An acceptor in a spherical valence band under uniaxial strain

The Luttinger parameters are γ₁ = 1 and γ₂ = γ₃ = 0.2. With spin-3/2 matrices J, in effective atomic units, H = 0.75p² − 0.2(p·J)² − J_z² − 1/r. Enclose E, the lowest level with F_z = L_z + J_z = 5/2 and odd parity, in the 3D continuum.

Bounds are rounded outwards (lower ones down, upper ones up). Gaps and percentages come from the printed numbers.

The bands' inverse masses are 0.6 and 1.4. At p = 0 the states J_z = 3/2, 1/2, −1/2, −3/2 have energies −2.25, −0.25, −0.25 and −2.25, so the lowest edge is E₀ = −2.25. The kinetic energy is ½p·Gp for a 12×12 matrix G, whose symmetric choice has eigenvalues 0.2 (×4), 1.2 (×6) and 2 (×2). The momenta commute, so 0.4iε_abc J_c can be added to G_ab for free, which makes them 0.6 (×10) and 3 (×2).

The kinetic energy is at least 0.3p², and the sector's lowest Coulomb level has n = 2, so E ≥ −1/(2·0.6·2²) − 2.25 ≥ −2.4584. From above, the trial function r e^(−λr) with nℓ, m, spin = 2p, 1, 3/2 has ⟨H⟩ = 0.54λ² − 0.5λ − 2.25, and λ = 0.46 gives E ≤ −2.3657.

To prove E ≥ ε, show that H − ε has no negative eigenvalue. For a share t of the kinetic energy, write H − ε = [t(p² + λ²)/2 − 1/r] + W. The bracket is diagonal in the Sturmians, which are Coulomb functions with the common exponent λ and ⟨1/r⟩ = 1. Its entries are tλn − 1, with n = radial nodes + ℓ + 1, so only the first few are negative. W is a sum of squares ‖Xψ‖². Projecting each Xψ on a few Sturmians can only lower it, and leaves a finite matrix (Bazley–Fox).

Take t = 0.59, λ = 0.7 and ε = −2.3946, so that W = ½p·(G − 0.59)p + diag(0.00005, 2.00005, 2.00005, 0.00005). Drop the last term, which is positive. Let c₁ to c₆ be ψ's coefficients on (nℓ, m, spin) = (2p, 1, 3/2), (3p, 1, 3/2), (4p, 1, 3/2), (4f, 3, −1/2), (4f, 2, 1/2), (4f, 1, 3/2). The bracket is nonnegative on all others, and on these it gives
  −0.174c₁² + 0.239c₂² + 0.652c₃² + 0.652c₄² + 0.652c₅² + 0.652c₆².
Projected on n ≤ 3, the term in p·(G − t)p adds
  0.2862(c₁ + 0.004076c₂ − 0.3136c₃ + (45√3/92)c₄ − (45√2/92)c₅ + (9√15/92)c₆)²
  + 0.003495(c₂ + (√10/5)c₃ − (8√3/49)c₄ + (8√2/49)c₅ − (8√15/245)c₆)²
  + 0.001750(c₃)²
  + 0.009536(c₄ − 0.3670c₅ + (8√5/89)c₆)²
  + 0.006823(c₅ − 0.1263c₆)²
  + 0.005613(c₆)².
The sum has the diagonal 0.112, 0.242, 0.683, 0.867, 0.797, 0.699. Eliminating c₆ down to c₁ gives the pivots 0.699, 0.789, 0.822, 0.673, 0.242, 0.0028. With no negative pivots, E ≥ −2.3946.

Now every square is projected on n ≤ N + 1 and ℓ ≤ max ℓ + 1. The upper bound is Rayleigh–Ritz's on n ≤ N, with its own λ, and both are checked in interval arithmetic.
N | max ℓ | functions | λ | t | lower | upper | gap/binding | seconds, given λ
2 | 1 | 1 | 0.7 | 0.58 | −2.395 | −2.3656 | 0.25 | 0.04
3 | 2 | 2 | 0.65 | 0.59 | −2.3759 | −2.3657 | 0.085 | 0.05
4 | 3 | 6 | 0.8 | 0.37 | −2.3713 | −2.36921 | 0.017 | 0.05
6 | 5 | 18 | 0.8 | 0.37 | −2.37005 | −2.369807 | 0.0020 | 0.06
8 | 6 | 34 | 1 | 0.23 | −2.369917 | −2.369879 | 3.2e-4 | 0.07
11 | 7 | 74 | 1 | 0.23 | −2.3698985 | −2.3698928 | 4.8e-5 | 0.07
15 | 8 | 122 | 1.2 | 0.16 | −2.36989447 | −2.36989378 | 5.8e-6 | 0.09
21 | 9 | 242 | 1.5 | 0.1 | −2.369893961 | −2.369893905 | 4.7e-7 | 0.2
The binding energy obeys 0.119893905 ≤ E₀ − E ≤ 0.119893961, and relative gaps use its lower end. The earlier lower bounds fall short of the best upper one by 74% (heaviest mass) and 21% (the worked projection).

Keeping only the lowest angular momenta, at N = 11 and the same λ, with t searched afresh:
max ℓ | its weight in ψ at N = 21 (uncertified) | lower | upper
1 | 0.9807 | −2.401 | −2.3657
3 | 0.0190 | −2.37022 | −2.369800
5 | 3.0e-4 | −2.3699024 | −2.3698912

The best Ritz function's moments (uncertified), with the first trial's in brackets, are ⟨1/r⟩ ≈ 0.243 (0.230), ⟨r⟩ ≈ 5.18 (5.43), ⟨p²⟩ ≈ 0.243 (0.212), ⟨J_z⟩ ≈ 1.50 (1.50) and ⟨J_z²⟩ ≈ 2.25 (2.25).

Varying the coefficient of J_z²:
coefficient of J_z² | E₀ | binding at least | at most
0 | 0 | 0.14035 | 0.14036
−0.5 | −1.125 | 0.12139 | 0.12140
−1 | −2.25 | 0.11989 | 0.11990
−2 | −4.5 | 0.11903 | 0.11904
−4 | −9 | 0.11857 | 0.11858

The sector's lowest level of H + gJ_z² is concave in g, and its slope is the mean ⟨J_z²⟩. So the chords between lower bounds at ±g and E ≤ −2.369893905 enclose that mean.
g | lower at g | lower at −g | mean ≥ | ≤
0.3 | −1.695566946 | −3.044509849 | 2.24775 | 2.24872
0.03 | −2.302444219 | −2.437346375 | 2.248322 | 2.248416
0.003 | −2.363148863 | −2.376639086 | 2.248347 | 2.248394